Torsional levels of methyl fluoroformate

Let φ be the O–C–O–C dihedral angle of methyl fluoroformate (SMILES COC(=O)F). In cm⁻¹, on 2π-periodic functions,

H = −(d/dφ)F(d/dφ) + V, F = 1.58 + 0.17 cos 2φ,
V = 2349 − 503 cos φ − 1666 cos 2φ − 180 cos 3φ.

V was fitted to MP2/def2-TZVPP energies along a relaxed scan (rms error 7 cm⁻¹), and F to the inverse reduced moment of inertia; the rounded numbers define H. Let E₀ < E₁ < … be the levels whose states are even in φ. Bound the ground level E₀ and the spacings above it, and find what they prove about the shape of methyl fluoroformate. All claims are about this model, not about experiment.

Bounds, including derived ones, the tabulated min U and any figure marked "at least", are rounded outwards (lower ones down, upper ones up). Percentages come from the printed numbers.

Between 0° and 180°, V peaks at 90° (4015.1). The well at 0° has V = 0.000 and V″ = 8787.00, so its harmonic quantum is √(2·1.75000·8787.00) = 175.370 and its harmonic ground level 87.685. The well at 180° has V = 1366.000 and V″ = 4541.00, so its harmonic quantum is √(2·1.75000·4541.00) = 126.069 and its harmonic ground level 1429.035.

For any S(φ), Barta's inequality with exp S gives E₀ ≥ min U, where U = V − (FS′)′ − FS′². A cosine series S makes U a polynomial in cos φ, whose minimum is checked by Sturm's theorem.

S = 49.63 cos φ gives U ≈ 507.805 − 428.803 cos φ + 70.512 cos 2φ − 167.344 cos 3φ + 104.683 cos 4φ, with the minima 86.800 at 6° and 463 at 116°.

S = 51.785 cos φ − 0.536 cos 2φ gives a U with the minima 86.8371 at 6° and 86.8820 at 115°.

S = 51.911728 cos φ + 0.079788 cos 2φ − 0.2851637 cos 3φ gives a U with the minima 86.912712 at 0°, 86.912712 at 10° and 86.912862 at 95°.

cosines in S | best min U found | distance to the upper bound 86.913003, relative to the zero-point energy 86.9 | time
1 | 86.79 | 0.14% | 70 ms
2 | 86.837 | 0.087% | 100 ms
3 | 86.91271 | 0.00034% | 200 ms

Excited levels need another argument. Keep cos mφ for m ≤ M. Within the omitted waves H ≥ 1.41m², and only the first 3 of them couple back, so a finite matrix bounds every level from below. That floor passes E₅ only from m ≈ √(1429/1.41) = 31.8. The upper ends are Ritz values, and the results after this table use M = 48. Rows that would repeat the one above are left out.

M | E₀ | E₅ | time
8 | [−397, 140] | [238, 2780] | 8 ms
16 | [−87, 88] | [563, 1687] | 10 ms
24 | [86.904, 86.915] | [1027, 1568] | 20 ms
32 | [86.913001, 86.913003] | [1419.3, 1428.6] | 30 ms
40 | [86.913002, 86.913003] | [1428.502959, 1428.502960] | 40 ms

In this table Barta's bound with 3 cosines is passed at M = 32. The lowest harmonic level, 87.685, is too high by at least 0.77.

With E₁ in [430.3551, 430.3552], the spacing E₁ − E₀ is 343.44 to 343.45. The same truncation works in the other sector, where the bounds are subtracted before rounding. Among sin mφ, the lowest level is 172.94 to 172.95 above E₀. E₀ is about 3928.2 below the lowest peak, at 90°.

Which levels belong to the well at 180°? A Ritz vector's residual, over the certified distance to the neighbouring levels, bounds the error in any probability (Davis–Kahan), here by 0.0004. The weights from 90° to 180°, with its symmetric images, are:

level | energy | weight
E₀ | [86.913002, 86.913003] | ≤ 0.001
E₁ | [430.3551, 430.3552] | ≤ 0.001
E₂ | [763.9005, 763.9006] | ≤ 0.001
E₃ | [1087.3439, 1087.3440] | ≤ 0.001
E₄ | [1400.4492, 1400.4493] | ≤ 0.001
E₅ | [1428.502959, 1428.502960] | ≥ 0.999

So E₅ is the first of these levels to lie mostly in that range, and it is below the well's rim, 4015.1. That conformer of methyl fluoroformate is 1341.5 to 1341.6 cm⁻¹ above the ground level. Against the well at 0°, the minima alone would say 1366.00, and the harmonic levels 1341.35.

Gaps and ratios use the printed bounds unless stated. Intermediate decimals and uncertified values are each rounded from full precision.